A lower bound from overlapping impurity models for an 11-site piece of the triangular lattice in the Hubbard model

The sites, with one orbital each, lie on a triangular grid:

   1       2
 3   4       5   6
       7   8       9
            10  11

The 12 nearest-neighbour bonds are 3–4, 5–6, 7–8, 10–11, 1–3, 1–4, 2–5, 4–7, 5–8, 6–9, 8–10 and 9–11. The Hamiltonian is H = −t Σ hᵢⱼ + U Σ nᵢ↑nᵢ↓, where hᵢⱼ = Σσ (c†ᵢσ cⱼσ + h.c.) hops along a bond. Here t = 1 and U = 1, so energies are in units of t.

We bound E₀, the lowest energy of this finite lattice model with 10 electrons, by writing H as small impurity models plus free electrons.

Bounds are rounded outwards (lower ones down, upper ones up). Gaps and their percentages come from the printed numbers.

The one-electron levels are −2.327, −2.061, −1.286, −1.184, −0.384, 0.160, 1 (twice), 1.254, 1.592 and 2.236, so 10 free electrons close a shell below a gap of 0.544. The best determinant found gives −12.172 and a Lanczos vector of spin 0 over 213,444 determinants gives E₀ ≤ −12.363. The difference, 0.191, serves as the correlation energy.

Let P be the spin-summed density matrix of free electrons at a temperature τ. For τ = 0.2, the best of seven tried for single sites, the chemical potential is −0.11 and the occupations, each rounded from its full value, are over 1.99 (×2), 1.99 (×2), 1.59, 0.41, 0.01 (×2) and under 0.01 (×3). In P, site i is tied to just one other orbital, its bath fᵢ ∝ Σ Pᵢⱼcⱼ over j ≠ i. Since n↑n↓ = 0.5(n − 1)² + 0.5(n − 1), we take from H, for each site, the two-orbital piece 0.5(nᵢ − 1)² − vΣσ(c†ᵢσfᵢσ + h.c.) + a(nᵢ − 1) + b(Σσ f†ᵢσfᵢσ − 1), with fᵢ normalized. What remains has no interaction, and the lowest energies of all the parts add up to a lower bound, although the fᵢ overlap. A piece's lowest energy is taken over all electron numbers. Below, fᵢ is row i of 100P, rounded and without its smallest entries, for the first of the equivalent sites; v, a and b are tuned; and the slack is the piece's mean in the symmetry-averaged trial state less its bound.

sites | fᵢ ∝ | v | a | b | energy ≥ | slack
1, 3 | 71c₃ + 55c₄ − 13c₈ + 9c₂ − 9c₇ + 5c₁₁ | 0.37 | 0.61 | 0.25 | −0.5743 | 0.020
2 | 69c₅ − 25c₇ − 17c₉ + 9c₁ + 9c₃ − 7c₄ + 7c₆ + 6c₈ − 6c₁₁ | 0.11 | 0.2 | −0.08 | −0.1025 | 0.058
4 | 55c₁ + 55c₃ + 51c₇ − 10c₁₀ + 8c₈ − 7c₂ − 7c₅ + 6c₉ − 4c₁₁ | 0.37 | 0.15 | −0.11 | −0.5536 | 0.033
5 | 69c₂ + 52c₆ + 43c₈ − 19c₁₁ − 7c₄ | 0.58 | 0.6 | 0.52 | −0.9384 | 0.019
6 | 70c₉ + 52c₅ − 30c₁₀ + 7c₂ + 3c₁₁ | 0.24 | 0.2 | 0.14 | −0.2925 | 0.042
7 | 60c₈ + 51c₄ − 25c₂ − 15c₁₁ − 9c₁ − 9c₃ | 0.23 | 0.14 | 0.19 | −0.2744 | 0.044
8 | 60c₇ + 55c₁₀ + 43c₅ − 20c₉ − 13c₁ − 13c₃ + 8c₄ + 6c₂ + 3c₁₁ | 0.44 | 0.09 | 0.04 | −0.6657 | 0.026
9 | 70c₆ + 60c₁₁ − 20c₈ − 17c₂ + 6c₄ | 0.38 | 0.35 | 0.33 | −0.5502 | 0.024
10 | 69c₁₁ + 55c₈ − 30c₆ − 10c₄ | 0.28 | 0.26 | 0.24 | −0.3688 | 0.039
11 | 69c₁₀ + 60c₉ − 19c₅ − 15c₇ − 6c₂ + 5c₁ + 5c₃ − 4c₄ + 3c₆ + 3c₈ | 0.29 | 0.18 | 0.13 | −0.3825 | 0.032

The 11 pieces add up to at least −5.2772. H's one-body matrix less theirs has eigenvalues e = −1.9988, −1.8008, −1.0946, −0.9330, −0.3408, −0.3382, −0.3321, −0.0785, −0.0107, 0.5908 and 1.0467, and the remainder is Σ e(n − 1) over those orbitals, plus (U/2)(10 − 11) = −0.5. With 10 electrons Σ e(n − 1) is at least −7.046, so E₀ ≥ −0.5 − 7.046 − 5.2772 = −12.8232. The 11 pieces' slacks add up to 0.357, which is 78% of the 0.4602 between this and the upper bound. The pieces take so much hopping that the gap at the Fermi level shrinks from 0.544 to almost nothing in the remainder.

With P unrounded, τ sets how far the baths reach. A piece can also be a bond with its baths (orthogonalized to it and each other), any one-body terms and tuned shares of U. Each bound is found and verified in about 0.2 s for sites and 0.8 s for bonds, and gaps are shares of the correlation energy.

τ | neighbours' share of Σ Pᵢⱼ², i ≠ j | E₀ ≥ from 11 sites | gap | E₀ ≥ from 12 bonds | gap
0.1 | 87% | −12.829 | 244% | −12.448 | 45%
0.2 | 92% | −12.798 | 228% | −12.504 | 74%
0.3 | 94% | −12.826 | 242% | −12.508 | 76%
0.5 | 97% | −12.937 | 301% | −12.501 | 72%
0.7 | 98% | −13.021 | 345% | −12.518 | 81%
1 | 99% | −13.101 | 386% | −12.540 | 93%
2 | 99.9% | −13.194 | 435% | −12.568 | 107%

At τ = 0.1, the 14 connected triples with their baths (up to six orbitals, 36 s) give E₀ ≥ −12.384, a gap of 11%. Without baths, the bounds and gaps are −14.473 (1105%) for sites, −13.750 (726%) for bonds, −13.139 (406%) for triples and −12.618 (134%) for connected sets of four. At best, −12.384 ≤ E₀ ≤ −12.363. At other U, the best of those temperatures give:

U | best determinant | E₀ ≤ | τ | E₀ ≥ from sites | gap | τ | E₀ ≥ from bonds | gap
0.5 | −13.3269 | −13.3746 | 0.1 | −13.5006 | 264% | 0.1 | −13.4059 | 66%
2 | −9.945 | −10.622 | 0.5 | −11.635 | 150% | 0.1 | −10.906 | 42%
4 | −6.747 | −8.143 | 1 | −9.967 | 131% | 1 | −8.725 | 42%
8 | −4.135 | −5.719 | 2 | −8.337 | 165% | 2 | −6.789 | 68%